An organic radical with 6 nuclei, in a field

An electron spin 1/2 has H = 40 Sᶻ + Σ A S·I (model values, MHz) with 1 × ¹H (I = 1/2, A = 40), 2 × ²H (I = 1, A = −3) and 3 × ¹⁹F (I = 1/2, A = −8). Bound the lowest energy E at M = Sᶻ + Σ Iᶻ = −1/2 and 3/2.

Bounds are rounded outwards (lower ones down, upper ones up), and the pieces' minima and the coefficients in Hψ/ψ are rounded down. Gains and percentages come from the printed bounds.

A star of bonds has no sign problem, so by Perron–Frobenius each group's total spin K is maximal in the lowest state, K = (1/2, 2, 3/2). Give each a piece A S·K + βSᶻ − μm, with m = Sᶻ + Kᶻ. These sum to H − μM if Σβ = 40 + 2μ, and then E ≥ μM + the sum of their minima. Their lower Breit–Rabi levels are −A/4 − μm − ½√(A²(K+½)² + 2Aβm + β²), or AK/2 ± β/2 − μm in the stretched states m = ±(K+½). With μ = 0, β = (40, 0, 0) gives E ≥ −38.285 − 3.000 − 6.000 = −47.285 at every M.

Barta's bound is E ≥ min Hψ/ψ for any ψ > 0, with the off-diagonal elements made negative. View a group as 2K qubits with n up, and take ψ = Π zⁿ. To the diagonal energy, flip-flops add −Σ|A|z(2K − n)/2 with the electron up, and −Σ|A|n/(2z) with it down.

M = −1/2. The basis state Sᶻ = −1/2, Kᶻ = (1/2, 1, −3/2) gives E ≤ −(40 + 40×1/2 − 3×1 + 8×3/2)/2 = −34.5. With μ = 0.9 the minima are:
  A = 40, β = 32, at m = 0: −10 − ½√(40² + 32²) ≥ −35.613
  A = −3, β = 5.8, at m = −1/2: 0.75 + 0.45 − ½√(7.5² + 17.4 + 5.8²) ≥ −3.980
  A = −8, β = 4, at m = −1: 2 + 0.9 − ½√(16² + 64 + 4²) ≥ −6.266
So E ≥ −35.613 − 3.980 − 6.266 − 0.45 = −46.309. With z = (2.1, 1.8, 1.2), Hψ/ψ is at least:
  electron up, Σn = 3: −48.2 + 62n₁ + 1.2n₂ + 0.8n₃, least at (0, 0, 3): −45.8
  electron down, Σn = 4: −19 − 29.524n₁ + 0.666n₂ + 0.666n₃, least at (1, 3, 0): −46.526
So E ≥ −46.526 by Barta. Diagonalizing 15 states certifies [−42.105, −42.104], with ⟨Kᶻ⟩ ≈ (0.37, 0.91, −1.41).

M = 3/2. The basis state Sᶻ = −1/2, Kᶻ = (1/2, 2, −1/2) gives E ≤ −(40 + 40×1/2 − 3×2 + 8×1/2)/2 = −29. With μ = 1.5 the minima are:
  A = 40, β = 27, at m = 0: −10 − ½√(40² + 27²) ≥ −34.130
  A = −3, β = 9, at m = 1/2: 0.75 − 0.75 − ½√(7.5² − 27 + 9²) ≥ −5.250
  A = −8, β = 7, at m = 0: 2 − ½√(16² + 7²) ≥ −6.733
So E ≥ −34.130 − 5.250 − 6.733 + 2.25 = −43.863. With z = (1.85, 3.53, 1.95), Hψ/ψ is at least:
  electron up, Σn = 5: −62.58 + 57n₁ + 3.795n₂ + 3.8n₃, least at (0, 4, 1): −43.6
  electron down, Σn = 6: −19 − 30.811n₁ + 1.075n₂ + 1.948n₃, least at (1, 4, 1): −43.563
So E ≥ −43.6 by Barta. Diagonalizing 12 states certifies [−38.6744, −38.6743], with ⟨Kᶻ⟩ ≈ (0.33, 1.92, −0.42).

Each bound's distance from the upper end of E's enclosure, relative to that end's gain below the basis state. The last two bounds optimize a log ψ that is quadratic in the n's:
M | gain | pieces | Barta | quadratic, lower | quadratic, upper
−1/2 | 7.604 | 55% | 58% | −42.34 (3.1%) | −42.093 (0.14%)
3/2 | 9.6743 | 54% | 51% | −38.97 (3.1%) | −38.6685 (0.060%)